Which types of cubic operator raise the lower bound

Example 1: the nitrate radical, in the valence orbitals of 6-31G

The nitrate radical (NO₃, SMILES O=[N+]([O-])[O], with its heavy atoms numbered from the left). Its nuclei are fixed at these points, in Å:
O1 0 0 1.219
N 0 0 0
O3 −1.056 0 −0.609
O4 1.056 0 −0.609
We keep 23 electrons in 16 localized ROHF/6-31G valence orbitals of the doublet, freeze 8 core electrons and leave out everything beyond the span of the intrinsic atomic orbitals (built on a minimal ANO-RCC basis). Filled in Hartree–Fock: 1 = s(O1), 2 = σ(O1–N), 3 = πy(O1–N), 4 = p(O1) + p(O4), 5 = σ(N–O3), 6 = πy(N–O3), 7 = σ(N–O4), 8 = πy(N–O4), 9 = s(O3), 10 = p(O3) − p(O4), 11 = s(O4). Half filled: 12 = px(O1) − p(O3) − p(O4). Empty: 13 = σ*(O1–N), 14 = py(O1) − py(N) + py(O3) + py(O4), 15 = σ*(N–O3), 16 = σ*(N–O4).

H is the Hamiltonian in these orbitals, defined by its integrals rounded to doubles, and E₀ is its lowest doublet energy, in this finite basis and not the continuum. Energies are in millihartree, measured from the Hartree–Fock energy, rounded to −278.57732 hartree. Hartree–Fock means the solution that our iterations reach, which need not be the lowest. Bounds are proved, rounding errors included, and other numbers are only computed. The bounds are rounded outwards, and the windows between them come from the printed numbers, as do percentages. A solve can stop short of its optimum, usually by under 0.1 millihartree, so two solves of the same program can differ slightly.

A lower bound L comes from a semidefinite program that writes H − L as a sum of squares, plus terms that vanish at this electron number and spin. The P, Q and G conditions supply the squares O†O in which O is a sum of terms a_p a_q (P), of terms a†_p a†_q (Q), or of terms a†_p a_q and a constant (G). The T2′ condition supplies (C + u)†(C + u) + (C + v)(C + v)†, whose three-body parts cancel. Here C is a sum of cubic terms a†_p a_q a_r, and u and v are sums of single annihilators. We take the state with S_z = S, and use the terms of T2′ that change S_z by ½. The dual program minimizes the energy over one- and two-electron density matrices that give the vanishing terms a zero mean and no allowed square a negative one. No real state need have these relaxed density matrices. A square's mean is a quadratic form in its coefficients, so each condition says that this form's matrix has no negative eigenvalue. To write it, we normal-order the terms with respect to Hartree–Fock, and count distinct products of spin-orbital operators as orthonormal.

An upper bound comes from a trial state, for which we try two or more choices of orbitals and starting point, suggested by a rough solve with T2′, and keep the most promising. Apart from the bound, we compute the state's second-order perturbation correction, from a random sample of its terms if there are too many to sum.

A selected-CI trial state of about 1.9 million determinants in natural orbitals gives E₀ ≤ −291.2, and second-order perturbation theory would lower its energy by less than 0.01. P, Q and G give E₀ ≥ −352.2, so the window between the bounds is 61.0 wide.

The whole T2′ matrix has rows for 16³ = 4096 index triples pqr. It gives E₀ ≥ −296.4, a window of 5.2. We now build it up by type, with u and v ranging over all orbitals. We sort the orbitals into classes: c = 12, 14 (most correlated, with an occupation in the trial state more than 0.1 from Hartree–Fock's); f = 1–11 (filled); e = 13, 15, 16 (other empty). A pattern such as e†ce stands for the terms a†_p a_q a_r with p in e, one of q and r in c and the other in e, and ∗ is any orbital. Each round tries adding each of several patterns, and keeps the one that gains most per new triple. We stop after 11 rounds, or sooner if we have 94% of the whole matrix's gain or fewer than three candidates.

Before trying a change, we find the lowest and the fifth-lowest eigenvalue of the enlarged T2′ matrix at the present relaxed density matrices, in thousandths. A negative eigenvalue is a violation, and any above −0.05 is shown as 0.

We consider the patterns with at most one ∗. A round's candidates are those that hold under 45% of all triples and would add something, counting as one any that would add the same triples. If that makes 20 or more, we cut them down to those that would add at least 10% to our triples, or at least 2% of all triples. If there are more than twelve candidates, we make a quick estimate of the lowest eigenvalue with each, and try the seven with the lowest ratio of that to (new triples)^0.6, and four others at random.

Round 1. We try 11 of the 31 candidates.
pattern | new triples | lowest eigenvalue | fifth
c†cc | 8 | 0 | 0
c†c∗ | 120 | 0 | 0
c†fe | 132 | −2.8 | −1.3
c†e∗ | 174 | −3.2 | −2.0
f†cf | 484 | −1.2 | 0
f†e∗ | 957 | −8.6 | −8.4
e†cc | 12 | 0 | 0
e†fe | 198 | −5.1 | −3.6
e†f∗ | 693 | −5.3 | −3.9
e†e∗ | 261 | −5.5 | −3.9
∗†fe | 1056 | −6.9 | −5.5
Gains (here and below, from the unrounded bounds), largest first: f†e∗ 12.4, ∗†fe 7.5, e†f∗ 2.1, e†e∗ 1.6, e†fe 1.3, c†e∗ 0.18, c†fe 0.13, c†cc 0.00, c†c∗ 0.00, f†cf 0.00, e†cc 0.00.
We add f†e∗, which makes 957 triples and gives E₀ ≥ −339.9, a window of 48.7.

Round 2, with f†e∗. We try 11 of the 17 candidates.
pattern | new triples | lowest eigenvalue | fifth
c†cf | 88 | −1.6 | −1.0
c†c∗ | 120 | −4.2 | −2.9
c†fe | 132 | −6.9 | −4.0
c†e∗ | 174 | −9.0 | −5.9
f†c∗ | 528 | −9.6 | −6.3
f†ff | 1331 | −7.4 | −3.8
e†c∗ | 180 | −5.0 | −3.1
e†fe | 198 | −4.5 | −3.6
e†f∗ | 693 | −6.8 | −5.8
e†e∗ | 261 | −6.8 | −6.3
∗†fe | 330 | −7.2 | −4.7
Gains, largest first: f†c∗ 14.5, e†f∗ 8.2, c†e∗ 7.6, f†ff 6.2, e†e∗ 5.8, ∗†fe 5.2, c†c∗ 4.5, e†fe 2.9, e†c∗ 2.7, c†fe 2.4, c†cf 1.5.
We add c†e∗, which makes 1131 triples and gives E₀ ≥ −332.2, a window of 41.0.

Round 3, with f†e∗ and c†e∗. We try 11 of the 14 candidates.
pattern | new triples | lowest eigenvalue | fifth
c†cf | 88 | −2.0 | −0.9
c†c∗ | 96 | −3.9 | −0.9
c†f∗ | 330 | −3.9 | −2.5
f†cf | 484 | −6.4 | −4.5
f†c∗ | 528 | −8.1 | −6.5
f†ff | 1331 | −6.9 | −4.8
e†c∗ | 180 | −2.4 | −2.1
e†fe | 198 | −3.2 | −1.6
e†f∗ | 693 | −5.7 | −4.5
e†e∗ | 261 | −4.0 | −3.7
∗†cf | 704 | −7.6 | −6.0
Gains, largest first: f†c∗ 15.5, ∗†cf 13.5, f†cf 10.6, f†ff 10.4, e†f∗ 6.4, c†f∗ 4.7, e†e∗ 4.0, e†fe 2.3, c†c∗ 1.9, e†c∗ 1.9, c†cf 1.6.
We add f†c∗, which makes 1659 triples and gives E₀ ≥ −316.8, a window of 25.6.

Round 4, with f†e∗, c†e∗ and f†c∗. We try 11 of the 17 candidates.
pattern | new triples | lowest eigenvalue | fifth
c†cc | 8 | −2.0 | −0.4
c†cf | 88 | −3.3 | −1.8
c†c∗ | 96 | −3.6 | −1.8
c†ff | 242 | −5.9 | −0.8
c†f∗ | 330 | −7.9 | −3.4
e†cc | 12 | −0.6 | −0.6
e†ce | 36 | −1.1 | −0.4
e†fe | 198 | −2.0 | −1.3
e†ee | 27 | −1.9 | −1.4
∗†cc | 20 | −2.0 | −0.6
∗†cf | 220 | −3.4 | −2.5
Gains, largest first: c†f∗ 4.3, ∗†cf 2.9, c†c∗ 2.7, c†ff 2.3, c†cf 2.2, e†fe 2.1, e†ee 1.7, ∗†cc 0.58, c†cc 0.36, e†ce 0.36, e†cc 0.26.
We add e†ee, which makes 1686 triples and gives E₀ ≥ −315.1, a window of 23.9.

Round 5, with f†e∗, c†e∗, f†c∗ and e†ee. We try 11 of the 16 candidates.
pattern | new triples | lowest eigenvalue | fifth
c†cc | 8 | −2.0 | −0.4
c†cf | 88 | −3.1 | −1.7
c†c∗ | 96 | −3.4 | −1.7
c†ff | 242 | −5.9 | −0.8
c†f∗ | 330 | −7.8 | −2.7
f†ff | 1331 | −4.7 | −3.4
e†cc | 12 | −0.9 | −0.6
e†c∗ | 180 | −2.3 | −1.4
e†fe | 198 | −1.2 | −0.7
e†e∗ | 234 | −1.4 | −0.9
∗†cc | 20 | −2.0 | −0.8
Gains, largest first: f†ff 5.3, c†f∗ 4.3, c†c∗ 2.6, c†ff 2.3, c†cf 2.2, e†e∗ 1.6, e†c∗ 1.3, e†fe 1.3, ∗†cc 0.59, c†cc 0.36, e†cc 0.27.
We add c†cc, which makes 1694 triples and gives E₀ ≥ −314.7, a window of 23.5.

Round 6, with f†e∗, c†e∗, f†c∗, e†ee and c†cc. We try 11 of the 13 candidates.
pattern | new triples | lowest eigenvalue | fifth
c†cf | 88 | −3.2 | −1.6
c†ff | 242 | −6.2 | −0.8
c†f∗ | 330 | −8.4 | −3.2
e†cc | 12 | −0.9 | −0.5
e†cf | 132 | −0.9 | −0.5
e†ce | 36 | −0.8 | −0.3
e†c∗ | 180 | −2.0 | −1.0
e†ff | 363 | −2.5 | −1.8
e†f∗ | 693 | −4.3 | −3.3
e†e∗ | 234 | −1.1 | −0.8
∗†cf | 220 | −3.3 | −2.1
Gains, largest first: e†f∗ 5.0, c†f∗ 4.5, ∗†cf 3.0, e†ff 2.8, c†ff 2.4, c†cf 2.3, e†e∗ 1.5, e†c∗ 1.2, e†cf 0.70, e†ce 0.25, e†cc 0.24.
We add c†cf, which makes 1782 triples and gives E₀ ≥ −312.4, a window of 21.2.

Round 7, with f†e∗, c†e∗, f†c∗, e†ee, c†cc and c†cf.
pattern | new triples | lowest eigenvalue | fifth
c†ff | 242 | −5.4 | −0.8
f†ff | 1331 | −10.7 | −5.2
e†cc | 12 | −1.0 | −0.5
e†cf | 132 | −1.5 | −0.6
e†ce | 36 | −1.0 | −0.4
e†c∗ | 180 | −2.7 | −1.3
e†ff | 363 | −2.6 | −1.8
e†fe | 198 | −1.0 | −0.6
e†f∗ | 693 | −4.7 | −3.1
e†e∗ | 234 | −1.4 | −0.9
Gains, largest first: f†ff 5.1, e†f∗ 5.1, e†ff 3.0, c†ff 2.2, e†e∗ 1.6, e†c∗ 1.5, e†fe 1.2, e†cf 0.75, e†ce 0.39, e†cc 0.26.
We add e†cc, which makes 1794 triples and gives E₀ ≥ −312.2, a window of 21.0.

Round 8, with f†e∗, c†e∗, f†c∗, e†ee, c†cc, c†cf and e†cc.
pattern | new triples | lowest eigenvalue | fifth
c†ff | 242 | −5.3 | −0.8
f†ff | 1331 | −11.2 | −5.2
e†cf | 132 | −1.5 | −0.5
e†ce | 36 | −0.9 | −0.4
e†c∗ | 168 | −1.9 | −0.8
e†ff | 363 | −2.5 | −1.8
e†fe | 198 | −0.9 | −0.6
e†f∗ | 693 | −5.1 | −2.9
e†e∗ | 234 | −1.4 | −0.9
Gains, largest first: e†f∗ 5.3, f†ff 5.1, e†ff 3.1, c†ff 2.1, e†e∗ 1.6, e†c∗ 1.3, e†fe 1.1, e†cf 0.79, e†ce 0.39.
We add e†ce, which makes 1830 triples and gives E₀ ≥ −311.8, a window of 20.6.

Round 9, with f†e∗, c†e∗, f†c∗, e†ee, c†cc, c†cf, e†cc and e†ce.
pattern | new triples | lowest eigenvalue | fifth
c†ff | 242 | −6.4 | −0.9
f†ff | 1331 | −11.8 | −5.0
e†cf | 132 | −1.2 | −0.6
e†ff | 363 | −2.8 | −1.8
e†fe | 198 | −0.8 | −0.6
e†f∗ | 693 | −4.6 | −2.9
Gains, largest first: e†f∗ 5.6, f†ff 5.4, e†ff 3.2, c†ff 2.3, e†fe 1.2, e†cf 0.88.
We add c†ff, which makes 2072 triples and gives E₀ ≥ −309.5, a window of 18.3.

Round 10, with f†e∗, c†e∗, f†c∗, e†ee, c†cc, c†cf, e†cc, e†ce and c†ff.
pattern | new triples | lowest eigenvalue | fifth
f†ff | 1331 | −7.6 | −3.4
e†cf | 132 | −1.4 | −0.5
e†ff | 363 | −5.3 | −3.5
e†fe | 198 | −1.0 | −0.5
e†f∗ | 693 | −7.1 | −4.6
Gains, largest first: e†f∗ 6.9, f†ff 4.8, e†ff 4.5, e†fe 1.3, e†cf 0.90.
We add e†ff, which makes 2435 triples and gives E₀ ≥ −305.0, a window of 13.8.

Round 11, with f†e∗, c†e∗, f†c∗, e†ee, c†cc, c†cf, e†cc, e†ce, c†ff and e†ff.
pattern | new triples | lowest eigenvalue | fifth
f†ff | 1331 | −10.3 | −2.8
e†cf | 132 | −2.7 | −1.2
e†fe | 198 | −0.7 | −0.5
e†f∗ | 330 | −3.2 | −1.8
Gains, largest first: f†ff 5.2, e†f∗ 2.3, e†cf 1.4, e†fe 0.91.
We add e†cf, which makes 2567 triples and gives E₀ ≥ −303.6, a window of 12.4.

So 63% of the triples gain 48.6 of the possible 55.8, or 87%.

Example 2: NO⁻ at 1.14 Å (triplet), in cc-pVDZ

The definitions and methods carry over from above, with every symbol now referring to this example.

NO⁻, with its nuclei 1.14 Å apart along z. We keep 12 electrons in 26 localized ROHF/cc-pVDZ orbitals of the triplet, and freeze 4 core electrons. Filled in Hartree–Fock: 1 = sp(N), 2 = σ(N–O), 3 = πx(N–O), 4 = πy(N–O), 5 = sp(O). Half filled: 6 = πx*(N–O), 7 = πy*(N–O). Empty: 8 = σ*(N–O). Outer (empty, and beyond the valence shells): 9–17 = s, px, py, pz, dxy, dyz, dz², dxz, dx²−y² on N; 18–26 = s, px, py, pz, dxy, dyz, dz², dxz, dx²−y² on O.

H is the Hamiltonian in these orbitals, defined by its integrals rounded to doubles, and E₀ is its lowest triplet energy, in this finite basis and not the continuum. Energies are in millihartree, measured from the Hartree–Fock energy, rounded to −129.19082 hartree.

A selected-CI trial state of about 1 million determinants in localized orbitals gives E₀ ≤ −325.4, and second-order perturbation theory would lower its energy by 1.6. P, Q and G give E₀ ≥ −408.3, so the window between the bounds is 82.9 wide.

The whole T2′ matrix has rows for 26³ = 17576 index triples pqr. It gives E₀ ≥ −329.1, a window of 3.7. We now build it up by type, with u and v ranging over all orbitals. We sort the orbitals into classes: n = 1, 5 (filled, on one atom); f = 2–4 (other filled); h = 6, 7 (half filled); e = 8 (empty valence); o = 9–26 (outer). A pattern such as o†no stands for the terms a†_p a_q a_r with p in o, one of q and r in n and the other in o, and ∗ is any orbital. Each round tries adding each of several patterns, and keeps the one that gains most.

We consider the patterns with at most one ∗ and, since their lowest eigenvalues all look small beside the whole matrix's gain, also those with two ∗. If there are more than twelve candidates, we make a quick estimate of the lowest eigenvalue with each, and try the seven with the lowest estimates, and four others at random.

Round 1. We try 11 of the 121 candidates.
pattern | new triples | lowest eigenvalue | fifth
n†nn | 8 | 0 | 0
f†n∗ | 300 | 0 | 0
f†o∗ | 1836 | −3.3 | 0
h†o∗ | 1224 | 0 | 0
o†he | 72 | 0 | 0
n†∗∗ | 1352 | −2.5 | −1.5
∗†n∗ | 2600 | −3.8 | −2.9
f†∗∗ | 2028 | −8.4 | −3.3
∗†f∗ | 3822 | −7.5 | −5.1
∗†h∗ | 2600 | −4.6 | −3.8
∗†e∗ | 1326 | −2.8 | −2.0
Gains (here and below, from the unrounded bounds), largest first: ∗†f∗ 19.9, f†∗∗ 4.6, ∗†n∗ 3.8, ∗†h∗ 3.7, ∗†e∗ 1.1, f†o∗ 0.33, n†∗∗ 0.28, n†nn 0.00, f†n∗ 0.00, h†o∗ 0.00, o†he 0.00.
We add ∗†f∗, which makes 3822 triples and gives E₀ ≥ −388.4, a window of 63.0.

Round 2, with ∗†f∗. We try 11 of the 24 candidates.
pattern | new triples | lowest eigenvalue | fifth
n†oo | 648 | −2.5 | −0.8
n†o∗ | 1008 | −4.6 | −2.3
h†o∗ | 1008 | −3.9 | −1.2
o†h∗ | 1584 | −3.7 | −1.8
o†e∗ | 810 | −2.9 | −1.2
n†∗∗ | 1058 | −6.0 | −3.5
∗†n∗ | 2288 | −6.7 | −4.4
f†∗∗ | 1587 | −5.8 | −3.2
h†∗∗ | 1058 | −4.6 | −2.1
∗†h∗ | 2288 | −6.6 | −5.6
∗†e∗ | 1170 | −4.8 | −2.5
Gains, largest first: ∗†n∗ 37.9, ∗†h∗ 24.8, o†h∗ 12.2, n†∗∗ 11.7, f†∗∗ 10.2, ∗†e∗ 9.9, n†o∗ 9.2, h†∗∗ 8.4, h†o∗ 5.3, o†e∗ 5.0, n†oo 3.5.
We add ∗†n∗, which makes 6110 triples and gives E₀ ≥ −350.5, a window of 25.1.

Round 3, with ∗†f∗ and ∗†n∗. We try 11 of the 20 candidates.
pattern | new triples | lowest eigenvalue | fifth
n†oo | 648 | −0.5 | −0.1
h†oo | 648 | −0.9 | −0.1
e†o∗ | 432 | −0.6 | −0.2
o†h∗ | 1440 | −2.2 | −1.6
o†e∗ | 738 | −1.9 | −0.6
o†oo | 5832 | −1.5 | −1.1
n†∗∗ | 882 | −2.1 | −0.8
f†∗∗ | 1323 | −2.6 | −1.1
h†∗∗ | 882 | −2.2 | −1.1
∗†h∗ | 2080 | −2.8 | −2.4
∗†e∗ | 1066 | −2.8 | −1.1
Gains, largest first: ∗†h∗ 15.9, o†h∗ 12.0, o†oo 6.3, f†∗∗ 4.8, ∗†e∗ 4.3, h†∗∗ 3.5, n†∗∗ 2.9, o†e∗ 2.0, e†o∗ 0.88, h†oo 0.77, n†oo 0.75.
We add ∗†h∗, which makes 8190 triples and gives E₀ ≥ −334.6, a window of 9.2.

Round 4, with ∗†f∗, ∗†n∗ and ∗†h∗. We try 11 of the 16 candidates.
pattern | new triples | lowest eigenvalue | fifth
f†oo | 972 | −0.5 | −0.1
f†o∗ | 1080 | −0.6 | −0.2
h†oo | 648 | −0.1 | 0
e†o∗ | 360 | −0.1 | 0
o†eo | 648 | −0.7 | −0.2
o†e∗ | 666 | −0.7 | −0.2
∗†eo | 936 | −0.7 | −0.3
n†∗∗ | 722 | −0.6 | −0.2
f†∗∗ | 1083 | −0.8 | −0.2
h†∗∗ | 722 | −0.3 | −0.1
∗†e∗ | 962 | −0.8 | −0.5
Gains, largest first: ∗†e∗ 1.8, f†∗∗ 1.7, f†o∗ 1.3, ∗†eo 1.2, f†oo 1.1, n†∗∗ 1.1, o†e∗ 0.58, o†eo 0.52, h†∗∗ 0.40, e†o∗ 0.23, h†oo 0.21.
We add ∗†e∗, which makes 9152 triples and gives E₀ ≥ −332.8, a window of 7.4.

So 52% of the triples gain 75.5 of the possible 79.2, or 95%.

Example 3: NO at 2.80 Å (doublet), in cc-pVDZ

The definitions and methods carry over from above, with every symbol now referring to this example.

NO, with its nuclei 2.80 Å apart along z. We keep 11 electrons in 26 localized ROHF/cc-pVDZ orbitals of the doublet, and freeze 4 core electrons. Filled in Hartree–Fock: 1 = s(N), 2 = pz(N), 3 = s(O), 4 = py(O), 5 = px(O). Half filled: 6 = px(N). Empty: 7 = py(N), 8 = pz(O). Outer (empty, and beyond the valence shells): 9–17 = s, px, py, pz, dxy, dyz, dz², dxz, dx²−y² on N; 18–26 = s, px, py, pz, dxy, dyz, dz², dxz, dx²−y² on O.

H is the Hamiltonian in these orbitals, defined by its integrals rounded to doubles, and E₀ is its lowest doublet energy, in this finite basis and not the continuum. Energies are in millihartree, measured from the Hartree–Fock energy, rounded to −128.91964 hartree.

A selected-CI trial state of about 500,000 determinants in localized orbitals gives E₀ ≤ −470.4, and second-order perturbation theory would lower its energy by 0.21. P, Q and G give E₀ ≥ −561.6, so the window between the bounds is 91.2 wide.

The whole T2′ matrix has rows for 26³ = 17576 index triples pqr. It gives E₀ ≥ −478.1, a window of 7.7. We now build it up by type, with u and v ranging over all orbitals. We sort the orbitals into classes: d = 13–17, 22–26 (outer d or f); f = 1–5 (filled); h = 6 (half filled); e = 7, 8 (empty valence); o = 9–12, 18–21 (other outer). A pattern such as o†do stands for the terms a†_p a_q a_r with p in o, one of q and r in d and the other in o, and ∗ is any orbital. Each round tries adding each of several patterns, and keeps the one that gains most per new triple.

We consider the patterns with at most one ∗. If there are more than twelve candidates, we make a quick estimate of the lowest eigenvalue with each, and try the seven with the lowest ratio of that to (new triples)^0.6, and four others at random.

Round 1. We try 11 of the 115 candidates.
pattern | new triples | lowest eigenvalue | fifth
d†ff | 250 | −0.2 | 0
d†fo | 800 | 0 | 0
f†fe | 100 | −37.0 | −11.7
f†f∗ | 1175 | −47.5 | −28.7
f†hh | 5 | −7.2 | 0
h†fe | 20 | −27.5 | −1.6
h†e∗ | 100 | −29.3 | −3.1
e†fh | 20 | −12.6 | 0
e†fe | 40 | −29.2 | −12.4
e†e∗ | 200 | −35.8 | −22.8
o†ho | 128 | 0 | 0
Gains (here and below, from the unrounded bounds), largest first: f†f∗ 1.0, e†e∗ 0.04, h†e∗ 0.02, e†fe 0.02, d†ff 0.00, d†fo 0.00, f†fe 0.00, f†hh 0.00, h†fe 0.00, e†fh 0.00, o†ho 0.00.
We add f†f∗, which makes 1175 triples and gives E₀ ≥ −560.6, a window of 90.2.

Round 2, with f†f∗. We try 11 of the 66 candidates.
pattern | new triples | lowest eigenvalue | fifth
d†dh | 200 | −1.4 | −0.6
d†h∗ | 510 | −3.0 | −0.9
f†de | 200 | −2.6 | −1.2
f†h∗ | 205 | −11.3 | −4.2
f†e∗ | 400 | −24.1 | −6.8
h†f∗ | 235 | −24.5 | −12.1
e†do | 320 | −0.3 | −0.1
e†f∗ | 470 | −28.5 | −23.9
e†e∗ | 200 | −22.4 | −13.1
∗†ff | 525 | −29.6 | −26.6
∗†fe | 420 | −16.5 | −11.1
Gains, largest first: ∗†ff 10.3, ∗†fe 1.4, e†f∗ 1.3, f†e∗ 0.91, f†de 0.69, e†e∗ 0.69, h†f∗ 0.47, d†h∗ 0.22, f†h∗ 0.10, e†do 0.04, d†dh 0.03.
We add ∗†ff, which makes 1700 triples and gives E₀ ≥ −550.3, a window of 79.9.

Round 3, with f†f∗ and ∗†ff. We try 11 of the 55 candidates.
pattern | new triples | lowest eigenvalue | fifth
f†h∗ | 205 | −7.9 | −2.5
f†e∗ | 400 | −8.2 | −3.6
h†f∗ | 210 | −10.2 | −3.0
e†dd | 200 | −0.6 | −0.2
e†f∗ | 420 | −10.3 | −5.6
e†e∗ | 200 | −12.5 | −7.8
o†do | 1280 | −0.6 | −0.3
∗†dd | 2600 | −1.2 | −0.9
∗†df | 2100 | −2.0 | −1.5
∗†fh | 210 | −7.2 | −2.6
∗†fe | 420 | −10.5 | −7.1
Gains, largest first: ∗†fe 21.3, ∗†dd 8.1, ∗†df 4.1, ∗†fh 2.3, e†f∗ 2.2, e†e∗ 2.0, f†e∗ 0.84, h†f∗ 0.73, o†do 0.45, f†h∗ 0.21, e†dd 0.05.
We add ∗†fe, which makes 2120 triples and gives E₀ ≥ −529.0, a window of 58.6.

Round 4, with f†f∗, ∗†ff and ∗†fe. We try 11 of the 45 candidates.
pattern | new triples | lowest eigenvalue | fifth
f†dd | 500 | −0.5 | −0.3
f†e∗ | 400 | −5.1 | −3.9
f†oo | 320 | −2.8 | −0.7
h†d∗ | 420 | −3.1 | −0.6
e†f∗ | 380 | −4.7 | −1.4
o†do | 1280 | −0.5 | −0.4
o†d∗ | 3360 | −1.9 | −1.1
o†h∗ | 408 | −3.2 | −2.4
o†eo | 256 | −2.4 | −1.6
o†e∗ | 640 | −4.6 | −2.3
∗†dd | 2600 | −1.7 | −1.3
Gains, largest first: ∗†dd 9.4, o†e∗ 5.7, o†h∗ 3.4, o†d∗ 3.3, e†f∗ 1.3, f†e∗ 1.1, o†eo 1.1, h†d∗ 0.73, f†oo 0.72, o†do 0.60, f†dd 0.11.
We add o†e∗, which makes 2760 triples and gives E₀ ≥ −523.2, a window of 52.8.

Round 5, with f†f∗, ∗†ff, ∗†fe and o†e∗. We try 11 of the 42 candidates.
pattern | new triples | lowest eigenvalue | fifth
d†dd | 1000 | −1.4 | −1.3
d†h∗ | 510 | −3.4 | −1.6
f†d∗ | 1600 | −3.7 | −1.6
f†e∗ | 400 | −5.3 | −3.9
h†d∗ | 420 | −3.5 | −0.7
e†f∗ | 380 | −5.2 | −1.1
e†o∗ | 704 | −1.9 | −0.6
o†h∗ | 376 | −3.1 | −1.9
∗†dh | 520 | −3.1 | −0.9
∗†de | 720 | −3.9 | −1.7
∗†eo | 576 | −1.4 | −0.6
Gains, largest first: d†dd 9.6, d†h∗ 6.2, o†h∗ 3.3, ∗†de 3.2, f†e∗ 2.3, e†f∗ 1.8, f†d∗ 1.3, ∗†dh 1.3, ∗†eo 1.3, h†d∗ 1.0, e†o∗ 0.85.
We add d†h∗, which makes 3270 triples and gives E₀ ≥ −517.0, a window of 46.6.

Round 6, with f†f∗, ∗†ff, ∗†fe, o†e∗ and d†h∗. We try 11 of the 36 candidates.
pattern | new triples | lowest eigenvalue | fifth
f†d∗ | 1600 | −2.3 | −0.9
f†e∗ | 400 | −7.9 | −3.9
f†o∗ | 1360 | −1.5 | −0.7
h†d∗ | 420 | −3.5 | −0.7
e†f∗ | 380 | −3.7 | −0.9
o†d∗ | 3040 | −0.8 | −0.5
o†fo | 640 | −3.0 | −2.2
o†f∗ | 1520 | −3.4 | −3.0
o†h∗ | 376 | −3.2 | −1.5
∗†de | 720 | −3.3 | −1.5
∗†do | 4160 | −0.7 | −0.5
Gains, largest first: o†f∗ 8.9, o†fo 4.8, ∗†de 3.8, o†h∗ 3.7, e†f∗ 3.4, f†e∗ 2.6, o†d∗ 2.0, f†d∗ 1.6, ∗†do 1.5, f†o∗ 1.4, h†d∗ 1.1.
We add o†h∗, which makes 3646 triples and gives E₀ ≥ −513.2, a window of 42.8.

Round 7, with f†f∗, ∗†ff, ∗†fe, o†e∗, d†h∗ and o†h∗. We try 11 of the 35 candidates.
pattern | new triples | lowest eigenvalue | fifth
f†e∗ | 400 | −5.7 | −3.4
f†o∗ | 1360 | −1.5 | −0.5
h†d∗ | 420 | −4.2 | −0.3
e†f∗ | 380 | −2.7 | −0.9
e†o∗ | 704 | −0.7 | −0.6
o†fo | 640 | −3.0 | −2.2
o†f∗ | 1440 | −3.1 | −2.3
o†oo | 512 | −0.5 | −0.2
o†o∗ | 2432 | −3.1 | −2.3
∗†de | 720 | −4.2 | −1.3
∗†fo | 1680 | −3.0 | −2.3
Gains, largest first: ∗†fo 6.5, o†f∗ 5.7, o†o∗ 5.4, o†fo 4.9, ∗†de 4.1, e†f∗ 3.9, f†e∗ 2.6, h†d∗ 1.5, f†o∗ 1.4, e†o∗ 1.1, o†oo 0.31.
We add e†f∗, which makes 4026 triples and gives E₀ ≥ −509.3, a window of 38.9.

Round 8, with f†f∗, ∗†ff, ∗†fe, o†e∗, d†h∗, o†h∗ and e†f∗. We try 11 of the 34 candidates.
pattern | new triples | lowest eigenvalue | fifth
d†o∗ | 3360 | −1.0 | −1.0
f†dd | 500 | −0.3 | −0.2
f†e∗ | 400 | −7.0 | −2.5
h†d∗ | 420 | −3.1 | −0.6
e†d∗ | 640 | −2.2 | −0.4
o†dd | 800 | −0.3 | −0.1
o†do | 1280 | −0.4 | −0.2
o†fo | 640 | −3.0 | −2.1
o†f∗ | 1440 | −3.1 | −2.3
∗†de | 720 | −2.7 | −1.2
∗†fo | 1520 | −3.0 | −2.2
Gains, largest first: ∗†fo 6.3, o†f∗ 5.8, o†fo 4.9, d†o∗ 4.4, ∗†de 3.7, f†e∗ 2.5, h†d∗ 1.5, e†d∗ 1.5, o†do 0.58, f†dd 0.23, o†dd 0.07.
We add o†fo, which makes 4666 triples and gives E₀ ≥ −504.4, a window of 34.0.

Round 9, with f†f∗, ∗†ff, ∗†fe, o†e∗, d†h∗, o†h∗, e†f∗ and o†fo. We try 11 of the 32 candidates.
pattern | new triples | lowest eigenvalue | fifth
d†de | 400 | −1.3 | −0.9
d†do | 1600 | −0.7 | −0.2
d†e∗ | 760 | −1.8 | −1.8
f†do | 800 | −0.3 | −0.1
f†d∗ | 1600 | −2.0 | −1.0
f†e∗ | 400 | −6.5 | −2.0
h†d∗ | 420 | −2.9 | −0.9
e†d∗ | 640 | −1.8 | −0.4
o†dd | 800 | −0.4 | −0.1
o†o∗ | 1792 | −0.4 | −0.2
∗†de | 720 | −2.6 | −1.3
Gains, largest first: d†e∗ 10.6, ∗†de 4.5, f†e∗ 2.7, f†d∗ 2.5, e†d∗ 1.8, d†de 1.6, h†d∗ 1.6, d†do 0.64, o†o∗ 0.56, f†do 0.19, o†dd 0.09.
We add d†e∗, which makes 5426 triples and gives E₀ ≥ −493.8, a window of 23.4.

Round 10, with f†f∗, ∗†ff, ∗†fe, o†e∗, d†h∗, o†h∗, e†f∗, o†fo and d†e∗. We try 11 of the 28 candidates.
pattern | new triples | lowest eigenvalue | fifth
d†dd | 1000 | −0.3 | −0.1
d†df | 1000 | −1.4 | −0.8
d†do | 1600 | −0.6 | −0.5
d†fo | 800 | −0.3 | −0.2
d†f∗ | 1800 | −1.5 | −0.9
d†oo | 640 | −0.2 | −0.1
f†d∗ | 1600 | −1.9 | −0.8
f†e∗ | 400 | −3.4 | −3.0
h†d∗ | 420 | −2.7 | −0.3
e†d∗ | 640 | −1.2 | −0.4
∗†df | 1900 | −1.7 | −1.0
Gains, largest first: ∗†df 4.0, d†f∗ 3.8, f†e∗ 3.1, d†df 3.0, f†d∗ 2.5, h†d∗ 1.5, e†d∗ 1.5, d†fo 0.82, d†dd 0.62, d†do 0.53, d†oo 0.22.
We add f†e∗, which makes 5826 triples and gives E₀ ≥ −490.8, a window of 20.4.

Round 11, with f†f∗, ∗†ff, ∗†fe, o†e∗, d†h∗, o†h∗, e†f∗, o†fo, d†e∗ and f†e∗. We try 11 of the 27 candidates.
pattern | new triples | lowest eigenvalue | fifth
d†df | 1000 | −1.6 | −0.6
d†fo | 800 | −0.3 | −0.2
d†f∗ | 1800 | −1.7 | −0.6
f†dd | 500 | −0.6 | −0.1
f†d∗ | 1400 | −1.0 | −0.8
h†d∗ | 420 | −3.2 | −0.3
e†d∗ | 640 | −1.4 | −0.3
o†df | 800 | −0.4 | −0.2
o†d∗ | 2880 | −0.5 | −0.4
∗†dd | 2600 | −0.9 | −0.3
∗†df | 1900 | −2.0 | −0.6
Gains, largest first: ∗†df 3.8, d†f∗ 3.7, d†df 2.9, f†d∗ 1.7, ∗†dd 1.7, h†d∗ 1.4, e†d∗ 1.4, o†d∗ 1.3, f†dd 0.83, o†df 0.79, d†fo 0.73.
We add h†d∗, which makes 6246 triples and gives E₀ ≥ −489.3, a window of 18.9.

So 36% of the triples gain 72.3 of the possible 83.5, or 87%.